The order of the low levels of Li₂He₂⁸⁺ (line with spacings R, 2R/3 and R, R = 1 bohr)

Two electrons move in the continuum around fixed nuclei: He(1), Li(1), Li(2) and He(2) lie on a line in that order, with spacings R, 2R/3 and R, where R = 1. In atomic units Ĥ = h₁ + h₂ + 1/r₁₂, with h = −∇²/2 − 2/r_He(1) − 3/r_Li(1) − 3/r_Li(2) − 2/r_He(2). Energies omit the nuclear repulsion, 9/0.6667 + 2·6/1 + 2·6/1.6667 + 4/2.6667 ≈ 34.20. The point group is D∞h, of whose rotations about the z axis only multiples of 45° are used to sort the states. Levels are numbered 1¹Σg⁺, 2¹Σg⁺, … in each sector. How much of their order can be proved?

Bounds are rounded outwards (lower ones down, upper ones up). Gaps come from the printed numbers.

The states of h below −2.27 are counted by the eigenvalues above 1 of its Birman–Schwinger kernel. Expanding that in 2024 Sturmians, with a bound on the rest, shows that eigenvalue number 31 is at most 0.982, so there are only 30: 6×σg + 4×σu + 4×πu + 2×πg + 2×δg + δu + φu. Gaussian orbitals |i⟩ approximate those, and 2×σu + 2×πu + 2×σg + πg + δg more allow for correlation. Bounds on their residuals prove h ≥ Σ eᵢ|i⟩⟨i| − 2.27(1 − P), where P projects on all 42. These are the main ones used below, with their radius about the centre of charge, their mean inverse distance from each kind of centre (which shows where they sit) and their e:

orbital | √⟨r²⟩ | ⟨1/r_He(1)⟩ | ⟨1/r_Li(1)⟩ | e
1σg | 0.525 | 0.78 | 2.56 | −13.039
1σu | 0.810 | 0.95 | 2.03 | −9.568
2σg | 1.34 | 1.35 | 0.98 | −7.191
1πu | 0.994 | 0.69 | 1.22 | −6.571
2σu | 1.4 | 1.31 | 1.19 | −6.199
3σg | 1.4 | 0.68 | 0.96 | −5.146
1πg | 1.4 | 0.73 | 0.85 | −4.747
1δg | 1.6 | 0.55 | 0.74 | −4.008
2πu | 1.9 | 0.57 | 0.71 | −3.761

Without repulsion a configuration has its bare energy, the sum of its e. A state with an electron outside P is only known to lie above −13.039 − 2.27 = −15.309, a ceiling on every bound from these orbitals. Bazley's projection restores part of the repulsion: by Cauchy–Schwarz, 1/r₁₂ is at least the operator that is (Q r₁₂ Q)⁻¹ on a set Q of configurations and 0 elsewhere, so that replacement lowers every level. Here Q holds all 1764 products, and the true Ĥ in the same space gives upper bounds (24 s). Each gap is relative to the level's distance below the one-electron ion at −13.032.

level | leading configuration (uncertified) | its bare energy | lower | upper | gap
1¹Σg⁺ | (1σg)² 98% | −13.039 − 13.039 = −26.078 | −24.339 | −24.201 | 1.2%
1³Σu⁺ | 1σg 1σu 99% | −13.039 − 9.568 = −22.607 | −21.528 | −21.492 | 0.43%
1¹Σu⁺ | 1σg 1σu 95% | −13.039 − 9.568 = −22.607 | −20.960 | −20.828 | 1.7%
1³Σg⁺ | 1σg 2σg over 99% | −13.039 − 7.191 = −20.230 | −19.428 | −19.403 | 0.39%
2¹Σg⁺ | 1σg 2σg 97% | −13.039 − 7.191 = −20.230 | −19.335 | −19.268 | 1.1%
1³Πu | 1σg 1πu 99% | −13.039 − 6.571 = −19.610 | −18.596 | −18.571 | 0.45%
1¹Πu | 1σg 1πu 97% | −13.039 − 6.571 = −19.610 | −18.428 | −18.370 | 1.1%
2³Σu⁺ | 1σg 2σu 99% | −13.039 − 6.199 = −19.238 | −18.412 | −18.377 | 0.65%
2¹Σu⁺ | 1σg 2σu 93% | −13.039 − 6.199 = −19.238 | −18.228 | −18.118 | 2.2%
3¹Σg⁺ | (1σu)² 92% | −9.568 − 9.568 = −19.136 | −17.899 | −17.802 | 2.0%
2³Σg⁺ | 1σg 3σg 99% | −13.039 − 5.146 = −18.185 | −17.387 | −17.362 | 0.58%
4¹Σg⁺ | 1σg 3σg 93% | −13.039 − 5.146 = −18.185 | −17.321 | −17.259 | 1.5%
1³Πg | 1σg 1πg 98% | −13.039 − 4.747 = −17.786 | −17.023 | −16.999 | 0.60%
1¹Πg | 1σg 1πg 97% | −13.039 − 4.747 = −17.786 | −17.013 | −16.984 | 0.73%
1³Δg | 1σg 1δg 98% | −13.039 − 4.008 = −17.047 | −16.354 | −16.330 | 0.73%
1¹Δg | 1σg 1δg 98% | −13.039 − 4.008 = −17.047 | −16.348 | −16.321 | 0.82%
2³Πu | 1σg 2πu 97% | −13.039 − 3.761 = −16.800 | −16.173 | −16.149 | 0.77%

The same calculation puts every other level at −16.131 or above, so exactly 6·1 + 3·2 + 4·3 + 4·6 = 48 states lie lower, counting each level's spin and spatial degeneracy. The proved order is 1¹Σg⁺ < 1³Σu⁺ < 1¹Σu⁺ < 1³Σg⁺ < 2¹Σg⁺ < 1³Πu < {1¹Πu, 2³Σu⁺} < 2¹Σu⁺ < 3¹Σg⁺ < 2³Σg⁺ < 4¹Σg⁺ < {1³Πg, 1¹Πg} < {1³Δg, 1¹Δg} < 2³Πu, with overlapping enclosures in braces.

Separate Temple–Lehmann bounds with correlated Gaussians narrow 1¹Σg⁺ to [−24.20966742, −24.20965986], 1³Σu⁺ to [−21.4941843, −21.4941513], 1¹Σu⁺ to [−20.8375130, −20.8374541], 2¹Σg⁺ to [−19.27612, −19.27519], 3¹Σg⁺ to [−17.8121, −17.8101] and 4¹Σg⁺ to [−17.2719, −17.2693].

Where one configuration makes up at least half of both a triplet and a singlet of the same symmetry, the best of these enclosures test Hund's rule. The means are those of the pure configuration in each spin:

configuration | levels | ⟨r₁₂⟩ | ⟨1/r₁₂⟩ | singlet − triplet | lower level
1σg 1σu | 1³Σu⁺, 1¹Σu⁺ | 1.03, 0.716 | 1.13, 1.95 | [0.6566383, 0.6567302] | triplet
1σg 2σg | 1³Σg⁺, 2¹Σg⁺ | 1.36, 1.33 | 0.838, 0.998 | [0.12688, 0.15281] | triplet
1σg 1πu | 1³Πu, 1¹Πu | 1.10, 0.979 | 1.06, 1.32 | [0.143, 0.226] | triplet
1σg 2σu | 2³Σu⁺, 2¹Σu⁺ | 1.41, 1.38 | 0.858, 1.09 | [0.149, 0.294] | triplet
1σg 3σg | 2³Σg⁺, 4¹Σg⁺ | 1.37, 1.36 | 0.840, 0.942 | [0.0901, 0.1177] | triplet
1σg 1πg | 1³Πg, 1¹Πg | 1.44, 1.43 | 0.811, 0.853 | [−0.014, 0.039] | undecided
1σg 1δg | 1³Δg, 1¹Δg | 1.56, 1.56 | 0.739, 0.758 | [−0.018, 0.033] | undecided